Three electrons on a sphere around a monopole

Three electrons move on a continuous sphere of radius R = 3 bohr, pierced evenly by four flux quanta (all Landau levels, no Zeeman term). In units of R and ħ²/mR², and with kinetic momenta π, H = Σ½πᵢ² + ΣV over three pairs, with V = 3/r along the chord r. E is the lowest level with S = 3/2, L = 1.

Bounds are rounded outwards (lower ones down, upper ones up). Gaps come from the printed numbers.

Shells l = 2, 3, 4, 5, … have energies 1, 4, 8, 13, … This symmetry first occurs in the configuration (2)³, and has 1, 1, 2, 1, 3, 2, 2, … multiplets at kinetic energies 3, 6, 9, 10, 13, 16, 17, … So r ≤ 2 gives E ≥ 3 + 3 × 1.5 = 7.5.

In Legendre polynomials 1/r = ΣPₖ and r = 4/3 − (4/5)P₁ − (4/21)P₂ − (4/45)P₃ − (4/77)P₄ − … By exchange symmetry and angular momentum J, that state and the first of some other symmetries have these numbers of pairs.
pair | J | ⟨1/r⟩ = ⟨P₀⟩ + ⟨P₁⟩ + … | ⟨r⟩ | S = 3/2, L = 1 | S = 1/2, L = 1 | S = 3/2, L = 3 | S = 1/2, L = 3
(2)², antisymmetric | 1 | 1 − 5/9 + 1/7 + 0 − 1/189 = 110/189 | 520/297 | 8/5 | 7/10 | 3/5 | 6/5
(2)², antisymmetric | 3 | 1 + 0 − 8/49 − 5/196 − 1/1764 = 715/882 | 2210/1617 | 7/5 | 4/5 | 12/5 | 3/10
(2)², symmetric | 2 | 1 − 1/3 − 3/49 + 2/49 + 1/441 = 286/441 | 2600/1617 | 0 | 3/2 | 0 | 3/7
(2)², symmetric | 4 | 1 + 4/9 + 4/49 + 1/196 + 1/15876 ≈ 1.5312 | 0.96177 | 0 | 0 | 0 | 15/14
For S = 3/2, L = 1, first order is 3 + 3 × (0.9312 + 1.1349), so E ≤ 9.199. Bazley's V ≥ Π(ΠV⁻¹Π)⁻¹Π, with Π projecting on this configuration, puts 1/⟨r⟩ for ⟨1/r⟩, giving 3 + 3 × (0.9138 + 1.0243) ≈ 8.814, but the untouched levels start at 6, so only that much is proved.

Projecting V + c on all products under a kinetic cut leaves the others above cut − 3c. For example 1/(V + 12.9) ≈ 0.0642 − 0.00901P₁ − 0.00674P₂ − 0.00528P₃ − … Against Rayleigh–Ritz there, relative to the Coulomb shift 6.05:
cut | multiplets | c | lower | upper | gap | time
9 | 2 | 0 | 8.955 | 9.128 | 2.9% | 20 ms
13 | 5 | 1.3 | 9.031 | 9.067 | 0.60% | 30 ms
22 | 16 | 4.3 | 9.0465 | 9.0538 | 0.12% | 0.11 s
33 | 34 | 7.9 | 9.0492 | 9.0520 | 0.046% | 0.34 s
48 | 70 | 12.9 | 9.0503 | 9.0514 | 0.018% | 3.3 s
At the last cut c = 0 would give 9.0490. Altogether 9.0503 ≤ E ≤ 9.0514. In the trial state's main configurations, the projected (and trial) state has weight 0.973 (0.973) in (2)³, 0.017 (0.017) in (2)²(3) and 0.007 (0.008) in (2)(3)², and its pairs average P₁ ≈ −0.332 (−0.332), P₂ ≈ −0.026 (−0.026) and P₃ ≈ 0.017 (0.017).

The same method encloses those other symmetries' lowest levels.
symmetry | first in | first order | lowest level | against E
S = 1/2, L = 1 | (2)³ | 3 + 3 × (0.4074 + 0.6485 + 0.9728) ≈ 9.086 | [8.9686, 8.9708] | 0.0795 to 0.0828 below
S = 3/2, L = 3 | (2)³ | 3 + 3 × (0.3492 + 1.9456) ≈ 9.884 | [9.5564, 9.5589] | 0.5050 to 0.5086 above
S = 1/2, L = 3 | (2)³ | 3 + 3 × (0.6984 + 0.2432 + 0.2779 + 1.6406) ≈ 11.580 | [10.173, 10.207] | 1.1216 to 1.1567 above